Necessary and sufficient conditions for the tail 1/r⁵ with interior 2 − r to bind

In the continuum in three dimensions, H = −∇² − g v(r) (ħ = 1, mass ½), with v(r) = 2 − r for r < 1 and v(r) = 1/r⁵ beyond. For angular momenta ℓ = 0, 1, 4, 5, 6, 7 and 15, bound the coupling at which the first bound state appears.

Bounds and their coefficients are rounded outwards (lower bounds down, sufficient couplings up). The table of lower bounds and the errors come from the printed numbers.

With t = ln r and λ = ℓ + ½, a sector binds exactly when some w(t), which stands for √r times the radial function, has ∫(w′² + λ²w²) dt < g∫q w² dt, where q = r²v. Hölder's inequality and the sharp Sobolev inequality on the line then require g^p I(p) ≥ C(2λ)^(2p−1), with I(p) = ∫q^p dt and C = p^p Γ(p)²/((p − 1)^(p−1) Γ(2p)) (Glaser–Martin–Grosse–Thirring). p = 1 is Bargmann's condition.

I(1) = ∫₀¹ [2r − r²] dr + ∫₁^∞ dr/r⁴ = 1 − 1/3 + 1/3 = 1, so g ≥ 2λ
I(5/4) ≈ 0.816594, so g ≥ 3.0321λ^(6/5)
I(3/2) ≈ 0.692186, so g ≥ 3.2636λ^(4/3)
I(2) = ∫₀¹ [4r³ − 4r⁴ + r⁵] dr + ∫₁^∞ dr/r⁷ = 1 − 4/5 + 1/6 + 1/6 = 8/15 ≈ 0.533333, so g ≥ 3.1622λ^(3/2)
I(3) = ∫₀¹ [8r⁵ − 12r⁶ + 6r⁷ − r⁸] dr + ∫₁^∞ dr/r¹⁰ = 4/3 − 12/7 + 3/4 − 1/9 + 1/9 = 31/84 ≈ 0.369048, so g ≥ 2.6920λ^(5/3)
I(4) = ∫₀¹ [16r⁷ − 32r⁸ + 24r⁹ − 8r¹⁰ + r¹¹] dr + ∫₁^∞ dr/r¹³ = 2 − 32/9 + 12/5 − 8/11 + 1/12 + 1/12 = 281/990 ≈ 0.283838, so g ≥ 2.3508λ^(7/4)
I(6) = ∫₀¹ [64r¹¹ − 192r¹² + 240r¹³ − 160r¹⁴ + 60r¹⁵ − 12r¹⁶ + r¹⁷] dr + ∫₁^∞ dr/r¹⁹ = 16/3 − 192/13 + 120/7 − 32/3 + 15/4 − 12/17 + 1/18 + 1/18 = 10889/55692 ≈ 0.195522, so g ≥ 1.9583λ^(11/6)
p → ∞ is Hardy's bound. q peaks at r = 1, and q ≤ 1 gives g ≥ λ².

The resulting lower bounds on g are:
ℓ | p = 1 | 5/4 | 3/2 | 2 | 3 | 4 | 6 | ∞
0 | 1.00 | 1.319 | 1.295 | 1.11 | 0.847 | 0.698 | 0.549 | 0.250
1 | 3.00 | 4.93 | 5.60 | 5.809 | 5.29 | 4.77 | 4.11 | 2.25
4 | 9.00 | 18.4 | 24.2 | 30.1 | 33.01 | 32.68 | 30.8 | 20.2
5 | 11.0 | 23.4 | 31.6 | 40.7 | 46.13 | 46.43 | 44.5 | 30.2
6 | 13.0 | 28.6 | 39.5 | 52.4 | 60.9 | 62.20 | 60.5 | 42.2
7 | 15.0 | 34.0 | 47.9 | 64.9 | 77.3 | 79.90 | 78.7 | 56.2
15 | 31.0 | 81.3 | 126 | 192 | 259 | 284 | 297.9 | 240

As v never rises, the s wave also needs √g ∫√v dr ≥ π/2 (Calogero–Cohn), and ∫√v dr ≈ 1.88562 gives g ≥ 0.69. Martin's s-wave condition is g² ∫v dr ∫r²v dr ≥ 1. Here ∫v dr = 2 − 1/2 + 1/4 = 7/4 = 1.75 and ∫r²v dr = 2/3 − 1/4 + 1/2 = 11/12 ≈ 0.916667, so g ≥ 0.78.

Any trial w gives a sufficient coupling, the left side's integral over the right's. Calogero's has a kink at r = R, and the Sobolev optimizers are smooth.
ℓ = 0: √min(r/R, R/r) with R = 0.86 gives 1/0.67788, or 1.48. √sech(ln(r/0.81)) gives (3π/8)/0.871709, or 1.352.
ℓ = 1: min(r/R, R/r)^(3/2) with R = 0.91 gives 3/0.40923, or 7.34. sech(3 ln(r/0.85)/2) gives 4/0.677261, or 5.907.
ℓ = 4: min(r/R, R/r)^(9/2) with R = 0.95 gives 9/0.18510, or 48.7. sech²(9 ln(r/0.9)/4) gives (72/5)/0.430179, or 33.475.
ℓ = 5: min(r/R, R/r)^(11/2) with R = 0.96 gives 11/0.15633, or 70.4. sech³(11 ln(r/0.9)/6) gives (704/35)/0.426220, or 47.20.
ℓ = 6: min(r/R, R/r)^(13/2) with R = 0.96 gives 13/0.13531, or 96.1. sech³(13 ln(r/0.91)/6) gives (832/35)/0.377803, or 62.93.
ℓ = 7: min(r/R, R/r)^(15/2) with R = 0.97 gives 15/0.11922, or 125.9. sech³(5 ln(r/0.92)/2) gives (192/7)/0.338982, or 80.92.
ℓ = 15: min(r/R, R/r)^(31/2) with R = 0.98 gives 31/0.061092, or 508. sech⁵(31 ln(r/0.94)/10) gives (15872/231)/0.227893, or 301.51.

A validated node count gives the true thresholds, and relative errors are measured from the middle of its interval. The table has them for the better upper bound and for the best finite p above. Its last columns share out the latter's loss, unless that is negligible, between the two inequalities, in the true state (uncertified).
ℓ | between | upper bound's error | p | its error | Hölder's share | Sobolev's
0 | 1.3344 and 1.3345 | 1.3% | 5/4 | 1.2% | 80% | 20%
1 | 5.8824 and 5.8825 | 0.42% | 2 | 1.2% | 78% | 22%
4 | 33.3842 and 33.3843 | 0.27% | 3 | 1.1% | 80% | 20%
5 | 46.991 and 46.992 | 0.44% | 4 | 1.2% | 76% | 24%
6 | 62.771 and 62.772 | 0.25% | 4 | 0.91% | 80% | 20%
7 | 80.710 and 80.711 | 0.26% | 4 | 1.0% | 79% | 21%
15 | 300.702 and 300.703 | 0.27% | 6 | 0.93% | 77% | 23%